A Landau-level droplet of nine spin-polarized fermions at L = 70 with Gaussian repulsion: bounds from smaller clusters

Nine spin-polarized fermions in the plane are restricted to one Landau level, with orbitals of angular momentum 0, 1, 2, … and total angular momentum L = 70, which leaves 5,708 states. A pair of relative angular momentum m (odd) has the energy V_m = (3/4)^m, as for a Gaussian potential in the lowest level. Bound the least interaction energy E.

Bounds are rounded outwards (lower ones down, upper ones up), the certificate's constant down, and the first term of each S(x) up. Gaps come from the printed numbers.

The energy is Σ V_m n_m, where n_m ≥ 0 is the mean number of pairs with that m, so conditions on the n_m bound it from below. The m of the 36 pairs sum to 9/2 times the part of L that isn't in the centre of mass, so Σ m n_m ≤ 9·70/2 = 315, a mean m ≤ 35/4. The optimum, on the convex hull of V_m, is n₇ = 4.5 and n₉ = 31.5, with V₇ ≈ 0.1335 and V₉ ≈ 0.07508, so E ≥ 4.5·0.1335 + 31.5·0.07508 → 2.96.

The guiding-centre structure factor at wave number √x is a mean square. Averaged over directions, that says S(x) = 4.5 exp(x/2) + Σ n_m L_m(x) ≥ 0, with Laguerre's L_m. With the first term rounded up, that optimum has S(0.4) ≈ 5.5 + 4.5·(−0.458) + 31.5·(−0.492) ≈ −12.1. Imposing it at 19 points up to x = 5 gives 7.36, at n₁ ≈ 2.52, n₃ ≈ 4.55, n₅ ≈ 11.53, n₇ ≈ 5.46 and n₁₇ ≈ 11.94 (rounded afterwards). The rounded certificate is V_m ≥ 0.5157 − 0.0268 m + 0.447 L_m(0.4) + 0.0378 L_m(1.2) + 0.000114 L_m(4) for m = 1, 3, …, 69, so E ≥ 36·0.5157 − 0.0268·315 − 0.447·5.5 − 0.0378·8.2 − 0.000114·33.26 ≥ 7.35. The unrounded certificate, which isn't printed, proves the stronger 7.36.

Clusters give another bound. Let e_k(M) be the least energy of k particles with angular momentum M. Any k of the nine have the same energy per pair as the whole, and a mean internal M ≤ 70(k − 1)/8, so the lower convex hull of e_k over all M ≤ 70 bounds that energy. Only M near the mean are listed, but the hull also takes in the others, bounded by diagonalization or by the hull for k − 1.
k = 3, mean M ≤ 35/2: for M = 13 to 22, e₃ ≥ 0.6023, 0.578, 0.4027, 0.4027, 0.4027, 0.2693, 0.2693, 0.2693, 0.1799, 0.1799. The hull rests on M = 15 and 18, so E ≥ (36/3)·[(1/6)·0.4027 + (5/6)·0.2693] ≥ 3.49.
k = 4, mean M ≤ 105/4: for M = 22 to 31, e₄ ≥ 1.0632, 1.0632, 1.028, 0.9738, 0.7973, 0.7973, 0.7803, 0.7534, 0.6, 0.6. The hull rests on M = 26 and 30, so E ≥ (36/6)·[(15/16)·0.7973 + (1/16)·0.6] ≥ 4.70.

From above, the best single configuration, in the orbitals 2, 5, 6, 7, 8, 9, 10, 11, 12, has n₁, n₃, …, n₁₅ ≈ 6.30, 4.27, 3.32, 3.98, 3.60, 3.60, 3.06, 2.93 and, from all its unrounded n_m, E ≤ 8.41. Diagonalization gives 3.68, 6.49, 5.54, 4.57, 3.37, 2.40, 1.95, 1.92 and E ≤ 7.88.
bound | largest matrix | E ≥ | gap/7.88 | time
pairs | 1 | 2.96 | 62% | –
pairs and S(x) | 1 | 7.36 | 6.6% | 70 ms
k = 3 | 40 | 3.49 | 56% | 20 ms
k = 4 | 378 | 4.70 | 40% | 0.2 s

For L = 67 to 72, the best of these methods, rerun at each L, put E in [7.72, 8.26], [7.60, 8.07], [7.48, 7.99], [7.36, 7.88], [7.24, 7.70], [7.12, 7.63].